Confining the equilibrium size of ³E′ in two electrons on four charges 3/4 (centred triangle)

Two electrons move in the continuum around fixed point charges: X(2), X(3) and X(4) form an equilateral triangle, at a distance R from X(1) at its centre. In atomic units Ĥ = h₁ + h₂ + 1/r₁₂ + C/R, with h = −∇²/2 − (3/4)/r_X(1) − (3/4)/r_X(2) − (3/4)/r_X(3) − (3/4)/r_X(4). Here C/R is the centres' exact repulsion, so C is 3·(9/16)/1 + 3·(9/16)/1.732 ≈ 2.662. The point group is D3h, with X(1) at (0, 0, 0)R, X(2) at (1.00, 0, 0)R, X(3) at (−0.50, 0.87, 0)R and X(4) at (−0.50, −0.87, 0)R. E(R) is the lowest level in ³E′ (transforming like x). Where is its minimum, with the shape held fixed?

Bounds are rounded outwards (lower ones down, upper ones up), C is rounded down in the bound for small R, and each chord's constant term comes from its rounded slope. Gaps and percentages come from the printed numbers, and the gaps are rounded up.

At each size, h is replaced by certified lower bounds on its levels, and 1/r₁₂ by the smaller (Q r₁₂ Q)⁻¹ on a set Q of orbital pairs. That is Bazley's lower bound on E, and it also gives a ρ below the next level. A normalized ψ of K correlated Gaussians gives the upper bound λ, with residual r = (Ĥ − λ)ψ. For a shift c that makes Ĥ + c positive, (Ĥ − E)(Ĥ − ρ)/(Ĥ + c) ≥ 0. This weighted form of Temple's inequality puts E within the gap μ(ρ + c)/(ρ − λ) of λ, for a certified μ ≥ ⟨r|(Ĥ + c)⁻¹|r⟩, rounded up far enough to cover the rounding of λ. An uncertified scan with a small basis locates the well and guides the choice of sizes. At R = 2.95, where ρ = −0.404 and c = 2.148:

K | λ | weighted gap
8 | −0.6748 | 0.0105·1.744/0.2708 ≤ 0.0677
16 | −0.6785 | 0.00240·1.744/0.2745 ≤ 0.0153
32 | −0.67945 | 0.000392·1.744/0.27545 ≤ 0.00249
64 | −0.679596 | 4.40×10⁻⁵·1.744/0.275596 ≤ 0.000279
128 | −0.6796111 | 5.63×10⁻⁶·1.744/0.2756111 ≤ 0.0000357
256 | −0.67961288 | 8.48×10⁻⁷·1.744/0.27561288 ≤ 0.00000537

The well's lowest upper bound is U = −0.67961288, at R = 2.95. Other sizes, each with its own c, can do with fewer Gaussians where they lie well above that:

R | Bazley | ρ | K | λ | weighted gap | best lower bound L | seconds
1.5 | −0.4941 | −0.121 | 8 | −0.4857 | 0.00903·2.805/0.3647 ≤ 0.0695 | −0.4941 | 11
2.45 | −0.6727 | −0.365 | 64 | −0.669447 | 4.98×10⁻⁵·1.879/0.304447 ≤ 0.000308 | −0.669755 | 17
2.8 | −0.6820 | −0.395 | 128 | −0.6788757 | 5.85×10⁻⁶·1.785/0.2838757 ≤ 0.0000368 | −0.6789125 | 31
2.905 | −0.6824 | −0.401 | 256 | −0.67954710 | 7.72×10⁻⁷·1.753/0.27854710 ≤ 0.00000486 | −0.67955196 | 120
2.935 | −0.6827 | −0.403 | 256 | −0.67960452 | 7.83×10⁻⁷·1.741/0.27660452 ≤ 0.00000493 | −0.67960945 | 130
2.95 | −0.6826 | −0.404 | 256 | −0.67961288 | 8.48×10⁻⁷·1.744/0.27561288 ≤ 0.00000537 | −0.67961825 | 130
2.97 | −0.6823 | −0.404 | 256 | −0.67960383 | 7.63×10⁻⁷·1.73/0.27560383 ≤ 0.00000479 | −0.67960862 | 130
3.005 | −0.6823 | −0.407 | 256 | −0.67953455 | 8.57×10⁻⁷·1.718/0.27253455 ≤ 0.00000541 | −0.67953996 | 110
3.13 | −0.6816 | −0.412 | 128 | −0.6787890 | 5.84×10⁻⁶·1.708/0.2667890 ≤ 0.0000374 | −0.6788264 | 35
3.55 | −0.6750 | −0.425 | 64 | −0.672270 | 4.64×10⁻⁵·1.656/0.247270 ≤ 0.000311 | −0.672581 | 18
5 | −0.6386 | −0.516 | 16 | −0.6352 | 0.00287·1.582/0.1192 ≤ 0.0381 | −0.6386 | 11
9 | −0.5914 | −0.567 | 8 | −0.5844 | 0.00403·1.708/0.0174 ≤ 0.3956 | −0.5914 | 11

Scaling lengths by R turns R²Ĥ into a kinetic energy plus R times a fixed potential, so R²E is concave and lies above its chords. Between sizes a and b, R²(E − U) is therefore at least its own chord less |U|(R − a)(b − R). Give each size with L > U the reach w = R√((L − U)/|U|), rounded down. By Cauchy–Schwarz, E stays above U between two sizes whose reaches add up to more than the step between them:

R | L − U | w | w + next w, against the step
1.5 | 0.18551288 | 0.783 | 1.078 > 0.95
2.45 | 0.00985788 | 0.295 | 0.3848 > 0.35
2.8 | 0.00070038 | 0.0898 | 0.1173 > 0.105
2.905 | 0.00006092 | 0.0275 | 0.03409 > 0.03
2.935 | 0.00000343 | 0.00659 | —
2.95 | −0.00000537 | no reach | —
2.97 | 0.00000426 | 0.00743 | 0.03853 > 0.035
3.005 | 0.00007292 | 0.0311 | 0.1371 > 0.125
3.13 | 0.00078648 | 0.106 | 0.467 > 0.42
3.55 | 0.00703188 | 0.361 | 1.581 > 1.45
5 | 0.04101288 | 1.22 | 4.46 > 4
9 | 0.08821288 | 3.24 | —

For small R, uniting the centres and dropping the electrons' repulsion (1s 2s, charge 3) gives E ≥ −5.625 + 2.6617/R, which is at least −0.31 up to R = 0.5. Its reach there is 0.368, and 1.151 > 1 joins it to R = 1.5. Over R ≤ 9, then, E is lowest between R = 2.935 and 2.97 (±0.59%), which proves a local minimum. The chords there, rounded down to R²E ≥ 5.89921306 − 4.00460708R and 5.94194588 − 4.01909278R, keep E above −0.6796194 and −0.6796220, so that minimum is in [−0.6796220, −0.67961288]. Reaching R = 9 from there costs at least 0.08821288. The minimum is between 0.11711288 and 0.1171220 below separated centres with one 1s electron on a charge 3/4 and one 1s electron on another charge 3/4 (−9/32 − 9/32 = −0.5625), a depth known to ±0.0039%. Other ways of breaking up, or of changing shape, may lie lower. Bazley's bounds alone first exceed U at R = 2.45 and 3.55, going outwards.